Delsarte–Yudin bounds for 32 particles on the sphere S⁴ with the double-Gaussian potential exp(−1.5r²) − 0.25 exp(−0.375r²)

N = 32 classical particles lie on the unit sphere in ℝ⁵, and r is the chord between two. The energy E sums exp(−1.5r²) − 0.25 exp(−0.375r²) over all 496 pairs, and E₀ is its minimum. Particles may coincide.

Bounds are rounded outwards (lower ones down, upper ones up). Gaps and the slack on the trial come from the printed bounds.

Write exp(−1.5r²) − 0.25 exp(−0.375r²) as f(t), with t = x·y = 1 − r²/2. The zonal polynomials of S⁴ are P₁ = t, P₂ = (5t² − 1)/4, P₃ = (7t³ − 3t)/4, P₄ = (21t⁴ − 14t² + 1)/8, P₅ = (33t⁵ − 30t³ + 5t)/8, … By the addition theorem, each structure factor S_k = 1 + (1/16) Σ_pairs P_k(t) is a sum of squares. For h = Σ c_k P_k,
E = 512 c₀ − 16 h(1) + Σ_pairs (f − h) + 16 Σ_(k≥1) c_k S_k,
so E₀ ≥ 512 c₀ − 16 h(1) if h ≤ f and c₁, c₂, … ≥ 0. Numerically f = −0.0132 + 0.181 P₁ + 0.262 P₂ + 0.186 P₃ + 0.0892 P₄ + 0.0328 P₅ + 0.00976 P₆ + 0.00244 P₇ + 0.000527 P₈ + … No coefficient with 1 ≤ k ≤ 20 is below −10⁻⁵.

Linear programs find h, and interval arithmetic proves h ≤ f. The dual optimum (uncertified) gives a particle w partners at each contact point t, and its first negative S_k shows the least degree worth trying next.
degree | t (w) with w ≥ 0.01 | f(t) | lower bound | next S_k ≤ −0.002 (k ≤ 20) | seconds
1 | −0.032 (31) | −0.07 | −34.8 | S₂ = −6.7 | 0.05
2 | −1 (4.8), 0.147 (26.2) | −0.053, −0.054 | −26.95 | S₃ = −6.6 | 0.06
3 | −0.495 (13.8), 0.342 (17.2) | −0.07, −0.014 | −19.35 | S₄ = −1.8 | 0.06
4 | −1 (1.1), −0.365 (15.3), 0.391 (14.6) | −0.053, −0.073, 0.003 | −18.232 | S₅ = −0.39 | 0.05
5 | −0.898 (1.9), −0.333 (15), 0.398 (14.2) | −0.057, −0.074, 0.005 | −18.1561 | S₈ = −0.71 | 0.05
8 | −1 (0.62), −0.778 (1.7), −0.324 (14.6), 0.399 (14.1) | −0.053, −0.061, −0.074, 0.006 | −18.1521 | S₉ = −0.096 | 0.06
11 | −0.976 (0.88), −0.727 (1.6), −0.322 (14.4), 0.399 (14.1) | −0.054, −0.063, −0.074, 0.006 | −18.1517 | – | 0.07

The best of 300 descents has, numerically, 2 kinds of site (20 + 12). Its pairs lie at t = −1 (×16), −0.447 (×120), −1/3 (×90), −1/5 (×30), 1/5 (×30), 1/3 (×90), 0.447 (×120), where f = −0.05330, −0.07143, −0.07365, −0.07432, −0.04648, −0.01630, 0.02530 (at the unrounded t). Its S_k start 0, 0, 0, 0.0053, 0, 4.1, 0, 0.95. Its verified energy gives −18.1517 ≤ E₀ ≤ −18.1078. Random positions average −6.55, so the correlation energy (the amount that the upper bound saves) is 11.56. Relative to the correlation energy, the gap is 144% at degree 1, 76% at 2, 11% at 3, 1.1% at 4, 0.42% at 5, 0.38% at 8 and 0.38% at 11.

A short certificate is exactly
h = −0.015574 + 0.17179 P₁ + 0.24408 P₂ + 0.16054 P₃ + 0.06305 P₄ + 0.0127 P₅,
with h ≤ f proved on 15 subintervals. It has h(1) = 0.636586 against f(1) = 0.75, so E₀ ≥ −18.1593. Its slack on the trial is 0.0515. From unrounded values, S₄ supplies 10.5% of that. The table shares out the rest, assigning the trial's pairs to the nearest local minimum of f − h.
t | P₁, P₂, P₃, P₄, P₅ | f | h | pairs | share of slack
−0.899 | −0.899, 0.76, −0.597, 0.425, −0.259 | −0.056816 | −0.056816 | 16 | 5.3%
−0.333 | −0.333, −0.111, 0.185, −0.037, −0.087 | −0.073659 | −0.073665 | 240 | 17.8%
0.398 | 0.398, −0.052, −0.188, −0.086, 0.054 | 0.005142 | 0.005134 | 240 | 66.4%

The same h gives E₀ ≥ −0.007787N² − 0.318293N for every N.
N | lower | upper
30 | −16.558 | −16.390
31 | −17.351 | −17.209
32 | −18.1593 | −18.1078
33 | −18.984 | −18.874
34 | −19.824 | −19.700